Local energies of the spin-3/2 XXZ chain

Each site n ∈ ℤ has a spin Sₙ of length 3/2 (ħ = 1), and

H = Σₙ [SˣₙSˣₙ₊₁ + SʸₙSʸₙ₊₁ + 0.25 SᶻₙSᶻₙ₊₁].

Bound the ground-state energy per site, e, by Barta's inequality with Jastrow functions.

Bounds are rounded outwards (lower ones down, upper ones and ⟨H⟩ up). Gaps come from the printed bounds.

Turning S₁, S₃, … by π about z leaves no positive off-diagonal element. The ground state is then nonnegative, so for any ψ > 0, e is an average of the local energy Hψ/ψ per site over configurations, and at least its minimum. For spins of length s and z component m, put ψ = φ Π √binomial(2s, s + m). A step from m to m ± 1 then contributes s ∓ m in place of a square root. Single and double arrows are m = ±½ and ±3/2.

For φ = 1 the local energy is 0.5625 on the repeated pattern ⇑, −1.9375 on ↑, −1.3125 on ⇑↑, −3.1875 on ⇑↓, −5.0625 on ⇑⇓ and −133/48 on ⇑↓↓, and a search of all patterns finds nothing lower than −5.0625.

For φ = Πₙ u^((Sᶻₙ)²), lowering Sᶻₙ and raising Sᶻₙ₊₁ multiplies φ by u^(−2Sᶻₙ + 2Sᶻₙ₊₁ + 2) (with the values before the move).

pattern | local energy | at u = 7/6
⇑ | 0.5625 | 0.5625
↑ | 0.0625 − 2u² | −2.6597
⇑↑ | −1.3125 | −1.3125
⇑↓ | −0.1875 − 3u⁻² | −2.3916
⇑⇓ | −0.5625 − 4.5u⁻⁴ | −2.9915
↑↓ | −2.0625 − 0.5u⁴ | −2.9888
↑↑↓ | −65/48 − (2/3)u² − (1/3)u⁴ | −2.8791

Each piece of the local energy depends on at most two consecutive spins, so a configuration is a path through overlapping words, and the lowest is a cycle. The table shows a few, including the lowest from a search of them all, the pattern ⇑⇓, so e ≥ −2.9915.

A matrix-product state of bond dimension 32 gives e ≤ −2.483. Each row below optimizes one factor for every product of z components of its type and of even degree. The factors printed above were simplified, so a row of the same type can do better. A gap is the distance to −2.483 as a fraction of |e| ≈ 2.483.

products | factors | e ≥ | gap | some lowest patterns | ⟨H⟩ in ψ | time
one site | 1 | −2.990 | 20% | ⇑⇓, ↑↓ | −2.130 | 0.01 s
pairs, distance ≤ 1 | 2 | −2.640 | 6.3% | ⇑⇓, ↑↑↓↓, ⇑↑⇓↑⇑⇓↓⇑↓⇓ | −2.387 | 0.01 s
pairs, distance ≤ 2 | 3 | −2.629 | 5.9% | ⇑⇓, ⇑⇑⇓⇓, ↑↑↓↓ | −2.406 | 0.03 s
pairs, distance ≤ 3 | 4 | −2.581 | 3.9% | ⇑⇓, ↑↑↓↓, ⇑↑↓⇓↓↑ | not computed | 0.5 s
degree ≤ 4, distance ≤ 2 | 12 | −2.579 | 3.9% | ⇑⇓, ↑↓, ⇑⇑⇓⇓ | −2.424 | 0.9 s
degree ≤ 4, distance ≤ 3 | 23 | −2.538 | 2.2% | ↑↓, ⇑⇑⇑⇓⇓⇓, ↑↑↑↓↓↓ | not computed | 5 s

So local energies and that state give −2.538 ≤ e ≤ −2.483. The lower bound comes from the optimized factors of the row “degree ≤ 4, distance ≤ 3”, by a separate certificate that is not printed. For comparison, locally translation-invariant density matrices on four spins give e ≥ −2.575 (0.2 s), a gap of 0.092, which is 1.7 times wider than the 0.055 of local energies.